Magnetization steps of spins 1 on an octagonal antiprism

All 16 sites have spin s = 1. H = Σ J Sᵢ·Sⱼ over 32 bonds:
J = 1 on the path 1–2–…–16, 1–8, 1–9, 1–10, 2–10, 2–11, 3–11, 3–12, 4–12, 4–13, 5–13, 5–14, 6–14, 6–15, 7–15, 7–16, 8–16, 9–16
Bound the lowest energy E(S) of each total spin. With M the total Sᶻ, which M are provably the ground state's in H − hM?

Bounds on E(S) are rounded outwards (lower ones down, upper ones up), and the largest ε is rounded up. Gaps, steps and percentages come from the printed numbers.

The polarized state has E(16) = 32×1 = 32. A magnon Σ uᵢS⁻ᵢ lowers this by ε if εuᵢ = Σⱼ J sⱼ(uᵢ − uⱼ). Here Σⱼ J sⱼ is 4 on every site, which leads to ε(ε − 4)(ε − 6)²(ε² − 8ε + 14)²(ε⁴ − 16ε³ + 88ε² − 184ε + 94)² = 0. The largest ε is the top root of ε⁴ − 16ε³ + 88ε² − 184ε + 94, just under 6.1796 (2-fold). With each spin split into 2s spins 1/2, magnons are bosons whose hard cores and SᶻSᶻ repulsion (J > 0) only raise the energy, so E(16 − k) ≥ 32 − 6.1796k, and ε is the saturation field.

For S = 4, split H − 1.5M into solvable pieces and their symmetry images, whose minima add up to a lower bound. S(A) sums the spins on the sites A, and a ⊗ b → c gives the sizes of two spins and of their sum. M′ is a piece's own M:
  0.25 S₁·S(2,8) is least at 1 ⊗ 2 → 1: 0.25×(−3) = −0.75 [16 images]
  0.25 S(1,2,10)² − 0.5M′ is least at spin 0: 0.25×0 − 0.5×0 = 0 [16 images]
Bonds in several pieces get their full J: 0.5 + 2×0.25 = 1 on 1–2; 2×0.5 = 1 on 1–9 (and bonds equivalent by symmetry). The pieces' fields total 3×0.5 = 1.5 on every site. Subtract the squares' s(s+1) terms, 24. The sum is −16×0.75 − 24 = −36, so at M = S, E(S) ≥ −36 + 1.5S.

A moment bound minimizes ⟨H⟩ requiring only ⟨O†O⟩ ≥ 0 for spin polynomials O of a given degree (at degree 3, scalars and vectors on connected sites), and that S² acts as S(S+1) in the moments used. From degree 2 it also uses two facts about a sector's lowest state: ⟨[H, Sᵢ·Sⱼ×Sₖ]⟩ = 0, and ⟨[O, [H, O]]⟩ ≥ 0 for O = Σ c Sᵢ·Sⱼ. At S = 4 the sizes are 8 (<0.1 s), 284 (0.7 s) and 1324 (5 s) moments. Certified bounds on E(S), with the pieces retuned for each S:
S | multiplets | magnons ≥ | pieces ≥ | degree 1 ≥ | degree 2 ≥ | degree 3 ≥ | trial ≤
15 | 15 | 25.820 | 25.500 | 11.473 | 25.395 | 25.772 | 25.821
14 | 120 | 19.640 | 19.000 | 5.680 | 19.187 | 19.661 | 19.788
13 | 664 | 13.461 | 12.500 | 0.273 | 13.375 | 13.915 | 14.199
12 | 2820 | 7.281 | 6.000 | −4.748 | 7.961 | 8.540 | 8.946
11 | 9708 | 1.102 | −0.500 | −9.383 | 2.943 | 3.543 | 4.079
10 | 28,000 | −5.078 | −6.000 | −13.631 | −1.675 | −1.077 | −0.440
9 | 69,120 | −11.258 | −11.000 | −17.494 | −5.894 | −5.314 | −4.581
8 | 148,122 | −17.437 | −16.000 | −20.970 | −9.711 | −9.163 | −8.337
7 | 278,070 | −23.617 | −20.000 | −24.060 | −13.125 | −12.612 | −11.703
6 | 459,576 | −29.796 | −24.000 | −26.763 | −16.130 | −15.648 | −14.675
5 | 669,240 | −35.976 | −27.500 | −29.080 | −18.718 | −18.259 | −17.245
4 | 854,880 | −42.156 | −30.000 | −31.012 | −20.877 | −20.426 | −19.502
3 | 945,504 | −48.335 | −31.500 | −32.556 | −22.597 | −22.139 | −21.227
2 | 877,320 | −54.515 | −33.000 | −33.715 | −23.870 | −23.394 | −22.632
1 | 625,992 | −60.694 | −34.500 | −34.488 | −24.696 | −24.197 | −23.514
0 | 227,475 | −66.874 | −36.000 | −34.874 | −25.085 | −24.546 | −24.148

Relative to the spectrum's width, about 32 + 24.148 = 56.148, the worst gaps to the trial energies are 76% for magnons (at S = 0), 21% for pieces (at S = 0), 26% for degree 1 (at S = 15), 2.6% for degree 2 (at S = 5) and 1.8% for degree 3 (at S = 5).

M = S is lowest wherever its trial energy − hS is below the lower bound − hS′ of every other spin S′. That proves these steps below saturation:
  M = 14 between h = 19.788 − 13.915 = 5.873 and 25.82 − 19.788 = 6.032
  M = 15 between h = 25.821 − 19.661 = 6.16 and 32 − 25.821 = 6.179
The widest of these, at 7/8 of the full M, spans 2.6% of the saturation field. The table leaves M = 0, 1, 2, 3, 4, 5, 6, 7, 8, 9, 10, 11, 12 and 13 undecided.